Moment bounds for a ligand-bridged pair of spin-1 ions, with a hole

The cluster has five orbitals and five electrons, with model parameters in eV:
- ions A and B: orbitals d₁ and d₂ at ε = −1.8; U = 4, J = 0.6
- ligand L: orbital p at ε = 0; no interaction
Each atom has Σ εᵢnᵢ + U Σ nᵢ↑nᵢ↓, plus Kanamori's (U − 5J/2)nᵢnⱼ − 2J Sᵢ·Sⱼ + J(c†ᵢ↑c†ᵢ↓cⱼ↓cⱼ↑ + h.c.) for each pair of its orbitals. The hopping −t Σσ (c†ᵢσ cⱼσ + h.c.) has t = 1 for A(d₁)–L(p) and B(d₁)–L(p).

E(S) is this finite model's lowest energy with total spin S, measured from −3.2 eV, the rounded minimum without hopping. Do high-degree operators on single atoms or bilinears between atoms give the better lower bound?

Bounds are rounded outwards (lower ones down, upper ones up, after a tiny safety margin that can shift even round values). Gaps and percentages come from the printed numbers, and those marked ≤ are rounded up.

Writing n(s) for n electrons with spin s, the interacting atoms have these lowest energies at and near their fillings:
- A and B: 0(0) at 0; 1(1/2) at −1.8; 2(0) at −0.2; 2(1) at −1.4; 3(1/2) at 3.6

Without hopping, a lowest state has 1(1/2) on A, 2(0) on L and 2(1) on B, at −1.8 − 1.4. With it, numerical eigenvectors give E(1/2) ≤ −1.63565, E(3/2) ≤ −1.79246 and E(5/2) ≤ 0.4001. For certified lower bounds we minimize ⟨H⟩ over symmetric moments that make ⟨X†Y⟩ positive semidefinite for X and Y in one list for the whole cluster, in a state annihilated by Σnᵢ − 5, by the total Sᶻ − S and S⁺, and by operators that lead to an impossible sector. The list always has 1, c, c† and the bilinears within each atom.

One route adds the bilinears between atoms, which gives the D, Q and G conditions. The other makes each interacting atom's density matrix positive, and adds the spin-½ parts of its cubic operators c†cc and quintic ones c†c†ccc, with adjoints, in which just one orbital, a hopping one, appears an odd number of times. For example, with A's orbitals numbered in order, the commutator of c₁↑ with that atom's energy is −1.8c₁↑ + 4n₁↓c₁↑ + 2.2n₂↑c₁↑ + 2.8n₂↓c₁↑ − 0.6S⁻₂c₁↓ + 0.6c†₁↓c₂↓c₂↑. Spin dressing adds Sᶻc↑ + S⁻c↓, with an ion's spin and another atom's hopping electron.

constraints | moments for each S | seconds | E(1/2) ≥ | E(3/2) ≥ | gap/|E(3/2)|
atomic density matrices | 52, 52 | 0.1 | −2.457 | −2.266 | 26%
those + cubic | 88, 88 | 0.5 | −1.981 | −1.8226 | 1.7%
those + cubic + quintic | 156, 156 | 0.5 | −1.979 | −1.8217 | 1.6%
DQG | 91, 91 | 0.3 | −1.6843 | −1.79247 | ≤0.01%
DQG + atomic density matrices | 96, 96 | 0.3 | −1.6833 | −1.79247 | ≤0.01%
both routes | 184, 184 | 0.6 | −1.6614 | −1.79247 | ≤0.01%
both + spin dressing | 229, 229 | 0.9 | −1.6523 | −1.79247 | ≤0.01%

For the quartet, which hopping takes down to −1.79 eV, DQG ends within 0.01 meV, while the atomic route leaves 29.24 meV. The trial states put the doublet 156.81 meV above the quartet, and the table proves at least 140.16 meV. These are some uncertified optimal moments for S = 3/2, each rounded on its own, where a hop is Σσ (c†c + h.c.).

mean of | first row | with cubic | DQG | last row | trial state, symmetrized
electrons in A(d₁) | 0.891 | 0.775 | 0.763 | 0.763 | 0.763
electrons in A(d₂) | 1.000 | 1.000 | 1.000 | 1.000 | 1.000
electrons in L(p) | 1.218 | 1.450 | 1.475 | 1.475 | 1.475
spin squared on A | 1.749 | 1.622 | 1.608 | 1.608 | 1.608
hop A(d₁)–L(p) | 1.359 | 1.147 | 1.134 | 1.134 | 1.134
spin product of A and B | 0.459 | 0.601 | 0.684 | 0.684 | 0.684

Scaling every hopping changes the comparison as follows.

S | factor | E(S) ≤ | with cubic | gap | DQG | gap
1/2 | 0.25 | −0.2355 | −0.3164 | 34% | −0.618 | 162%
1/2 | 0.5 | −0.6455 | −0.836 | 30% | −0.835 | 29%
1/2 | 2 | −3.9943 | −4.492 | 12% | −4.0234 | 0.73%
1/2 | 4 | −9.2840 | −9.883 | 6.5% | −9.2987 | 0.16%
3/2 | 0.25 | −0.27319 | −0.2768 | 1.3% | −0.27320 | ≤0.01%
3/2 | 0.5 | −0.72854 | −0.7413 | 1.8% | −0.72855 | ≤0.01%
3/2 | 2 | −4.22758 | −4.2717 | 1.0% | −4.22759 | ≤0.01%
3/2 | 4 | −9.55917 | −9.5920 | 0.34% | −9.55918 | ≤0.01%